A pentagon in the magnetic field B = 1.2

The vertices are (2, 0), (6, 5), (4, 6), (0, 5) and (0, 1). Bound the lowest eigenvalue λ₁ of the continuum (−i∇ − A)², with curl A = B and hard walls.

Bounds, including that on |A|, are rounded outwards (lower ones down, upper ones up). Percentages come from the printed bounds.

The flux is 1.2×22/2π = 4.20 quanta. Take A = B(0.1x − 0.5y + 1.5, 0.5x − 0.1y − 0.9).

corner | A/B | squared
(2, 0) | (1.7, 0.1) | 2.9
(6, 5) | (−0.4, 1.6) | 2.72
(4, 6) | (−1.1, 0.5) | 1.46
(0, 5) | (−1, −1.4) | 2.96
(0, 1) | (1, −1) | 2

So |A| ≤ 1.73B, and by the triangle inequality no √λₙ moves faster than 1.73 per unit of B. If the bound so carried for level n exceeds Ritz value n − 1, Lehmann–Goerisch restores tight lower bounds below n. Each step thus spends at least one level. At B = 0, where Lehmann–Goerisch starts the chain from Liu's bound on a higher level, 0.97965 ≤ λ₁ ≤ 0.97966. Each row carries one bound to the next field, checks it against the Ritz value below it, and encloses λ₁ there.

at the old B | new B | carried bound | Ritz | λ₁
λ₃₂ ≥ 21.92 | 0.01 | (√21.92 − 0.0173)² ≥ 21.75 | λ₃₁ ≤ 21.34 | 0.9796 to 0.9797
λ₃₀ ≥ 20.35 | 0.02 | (√20.35 − 0.0173)² ≥ 20.19 | λ₂₉ ≤ 19.74 | 0.9797 to 0.9798
λ₂₈ ≥ 19.22 | 0.03 | (√19.22 − 0.0173)² ≥ 19.06 | λ₂₇ ≤ 18.68 | 0.9799 to 0.9800
λ₂₆ ≥ 18.17 | 0.04 | (√18.17 − 0.0173)² ≥ 18.02 | λ₂₅ ≤ 17.31 | 0.9801 to 0.9802
λ₂₄ ≥ 16.89 | 0.07 | (√16.89 − 0.0519)² ≥ 16.46 | λ₂₃ ≤ 16.10 | 0.9812 to 0.9813
λ₂₃ ≥ 15.97 | 0.08 | (√15.97 − 0.0173)² ≥ 15.83 | λ₂₂ ≤ 15.60 | 0.9817 to 0.9818
λ₂₂ ≥ 15.39 | 0.1 | (√15.39 − 0.0346)² ≥ 15.11 | λ₂₁ ≤ 14.78 | 0.9828 to 0.9829
λ₂₀ ≥ 14.40 | 0.14 | (√14.40 − 0.0692)² ≥ 13.87 | λ₁₉ ≤ 13.60 | 0.9859 to 0.9860
λ₁₉ ≥ 13.51 | 0.19 | (√13.51 − 0.0865)² ≥ 12.88 | λ₁₈ ≤ 12.75 | 0.9912 to 0.9913
λ₁₇ ≥ 12.36 | 0.21 | (√12.36 − 0.0346)² ≥ 12.11 | λ₁₆ ≤ 11.95 | 0.9938 to 0.9939
λ₁₆ ≥ 11.89 | 0.28 | (√11.89 − 0.1211)² ≥ 11.06 | λ₁₅ ≤ 10.93 | 1.004 to 1.005
λ₁₅ ≥ 10.86 | 0.32 | (√10.86 − 0.0692)² ≥ 10.40 | λ₁₄ ≤ 10.25 | 1.012 to 1.013
λ₁₄ ≥ 10.22 | 0.36 | (√10.22 − 0.0692)² ≥ 9.782 | λ₁₃ ≤ 9.683 | 1.021 to 1.022
λ₁₃ ≥ 9.642 | 0.41 | (√9.642 − 0.0865)² ≥ 9.112 | λ₁₂ ≤ 9.031 | 1.033 to 1.034
λ₁₂ ≥ 9.002 | 0.45 | (√9.002 − 0.0692)² ≥ 8.591 | λ₁₁ ≤ 8.512 | 1.044 to 1.045
λ₁₁ ≥ 8.478 | 0.54 | (√8.478 − 0.1557)² ≥ 7.595 | λ₁₀ ≤ 7.515 | 1.072 to 1.073
λ₁₀ ≥ 7.499 | 0.58 | (√7.499 − 0.0692)² ≥ 7.124 | λ₉ ≤ 7.050 | 1.086 to 1.087
λ₉ ≥ 7.033 | 0.64 | (√7.033 − 0.1038)² ≥ 6.493 | λ₈ ≤ 6.404 | 1.108 to 1.109
λ₈ ≥ 6.396 | 0.75 | (√6.396 − 0.1903)² ≥ 5.469 | λ₇ ≤ 5.434 | 1.155 to 1.156
λ₇ ≥ 5.426 | 0.78 | (√5.426 − 0.0519)² ≥ 5.186 | λ₆ ≤ 5.144 | 1.169 to 1.170
λ₆ ≥ 5.131 | 0.92 | (√5.131 − 0.2422)² ≥ 4.092 | λ₅ ≤ 4.064 | 1.240 to 1.241
λ₅ ≥ 4.061 | 0.97 | (√4.061 − 0.0865)² ≥ 3.719 | λ₄ ≤ 3.643 | 1.268 to 1.269
λ₄ ≥ 3.639 | 1.14 | (√3.639 − 0.2941)² ≥ 2.603 | λ₃ ≤ 2.579 | 1.372 to 1.373
λ₃ ≥ 2.574 | 1.2 | (√2.574 − 0.1038)² ≥ 2.251 | λ₂ ≤ 1.877 | 1.41180 to 1.41181

After 24 steps with 636 quintic functions (6.4 s), 1.41180 ≤ λ₁ ≤ 1.41181, a width of 0.0023% of the magnetic shift, which is about 1.41181 − 0.97965 = 0.43216. Also 1.876 ≤ λ₂ ≤ 1.877. The Landau bound λ₁ ≥ B reaches 85% of λ₁, and the diamagnetic bound, which is the field-free 0.97965, reaches 69%. Uncertified, the field-free state has the position covariance C ≈ [0.728, 0.240; 0.240, 0.780], so its shift B² det C/tr C ≈ 0.487 in the best linear gauge is 1.13 times the true one.